Rabi model with a Stark term and a Kerr term: lowest level of a sector

A doublet (σz = ±1, σ₊ = σ₋† = |↑⟩⟨↓|) couples to an untruncated oscillator a. In units of a's quantum,
H = a†a + 1.5σz − 0.1σz a†a + 0.1a†²a² + 0.4(a + a†)(σ₊ + σ₋).
Enclose the lowest energy E among the states that H connects to |0,↓⟩ (no quanta).

Bounds are rounded outwards (lower ones down, upper ones up). Gaps, misses and percentage errors come from the printed numbers.

aσ₊ annihilates |0,↓⟩, and a†σ₊ and a†σ₋ alternately generate |0,↓⟩, |1,↑⟩, |2,↓⟩, |3,↑⟩, |4,↓⟩, …. In this chain d(n) = ⟨n|H|n⟩ and β(n) = ⟨n−1|H|n⟩², counting sites from 0.
|2j,↓⟩: d(2j) = 2j − 1.5 + 0.1(2j) + 0.1(2j)(2j−1) = 0.4j² + 2j − 1.5, β(2j) = 0.16(2j).
|2j+1,↑⟩: d(2j+1) = (2j+1) + 1.5 − 0.1(2j+1) + 0.1(2j+1)(2j) = 0.4j² + 2j + 2.4, β(2j+1) = 0.16(2j+1).
Thus d = −1.5, 2.4, 0.9, 4.8, 4.1, 8, 8.1, 12, … and β = 0, 0.16, 0.32, 0.48, 0.64, 0.8, 0.96, 1.12, ….

For any weight q > 0, a link can lower the energy by at most qψ(n)² + (β/q)ψ(n−1)², by a completed square. So H ≥ diag R, with R(n) = d(n) − q(n) − β(n+1)/q(n+1) and q(0) = 0. The weights q(2j) = 2j and q(2j+1) = 1.6(2j+1) give
R(2j) = 0.4j² + 2j − 1.5 − 2j − 0.1 = 0.4j² − 1.6,
R(2j+1) = 0.4j² + 2j + 2.4 − 1.6(2j+1) − 0.16 = 0.4j² − 1.2j + 0.64.
So R = −1.6, 0.64, −1.2, −0.16, 0, … and E ≥ R(0) = −1.6.

Now keep sites 0 to 3 exact. For the tail, q(2j) = 2j and q(2j+1) = 2j+1 give
R(2j) = 0.4j² + 2j − 1.5 − 2j − 0.16 = 0.4j² − 1.66,
R(2j+1) = 0.4j² + 2j + 2.4 − (2j+1) − 0.16 = 0.4j² + 1.24.
Beyond site 3, R(n) ≥ R(4) = −0.06 ≥ x = −1.5422, so there the pivots of H − x, eliminated inwards by p(n) = d(n) − x − β(n+1)/p(n+1), are at least q(n). From q(4) = 4, rounding down:
p(3): 6.3422 − 0.64/4 → 6.1822
p(2): 2.4422 − 0.48/6.1822 → 2.3645
p(1): 3.9422 − 0.32/2.3645 → 3.8068
p(0): 0.0422 − 0.16/3.8068 → 0.0001
All are positive, so E ≥ −1.5422. The state ψ = (200, −21, 5, −1) has Σψ² = 40467 and Σdψ² = −60000 + 1058.4 + 22.5 + 4.8 = −58914.3, and the links subtract 2(4200√0.16 + 105√0.32 + 5√0.48) ≥ 3485.7, so ⟨H⟩ ≤ (−58914.3 − 3485.7)/40467 ≤ −1.5419.

The coupling lowers the level by S = d(0) − E ≈ 0.0420. Each row is a separate certificate, whose pivots keep more digits than the worked ones.
last site kept | lower (pivots) | upper (chain cut there) | gap/S | time
1 | −1.5424 | −1.5406 | 0.043 | 3 ms
2 | −1.54209 | −1.54198 | 0.0026 | 3 ms
3 | −1.5420313 | −1.5420300 | 3.1e-5 | 4 ms
4 | −1.542030934 | −1.542030907 | 6.4e-7 | 3 ms

The bound −1.6 misses by 138% of S, of which 43% is ⟨R⟩ − R(0) and 57% the dropped squares. Uncertified, ⟨a†a⟩ ≈ 0.0122 and ⟨σz⟩ ≈ −0.978.

Second-order perturbation theory about site 0 gives −1.5 − 0.16/3.9 ≈ −1.5410256, which is too high by 2.4% of S. Fourth order adds (0.16/3.9²)(0.16/3.9 − 0.32/2.4) ≈ −0.0009710, and the sum, −1.5419966, is too high by 0.082% of S. Without the odd links (rotating-wave approximation) the lowest level is the unpaired |0,↓⟩, at −1.5, which is too high by 100% of S.

With the couplings scaled by λ, new round weights, and the miss and S taken from each row's upper bound:
λ | bound from the least R | E | its miss/S
0.25 | −1.50625 | [−1.50257, −1.50256] | 144%
0.5 | −1.5250 | [−1.5104, −1.5103] | 143%
1.5 | −1.7250 | [−1.5977, −1.5976] | 131%
2 | −1.900 | [−1.683, −1.682] | 120%
3 | −2.400 | [−1.978, −1.977] | 89%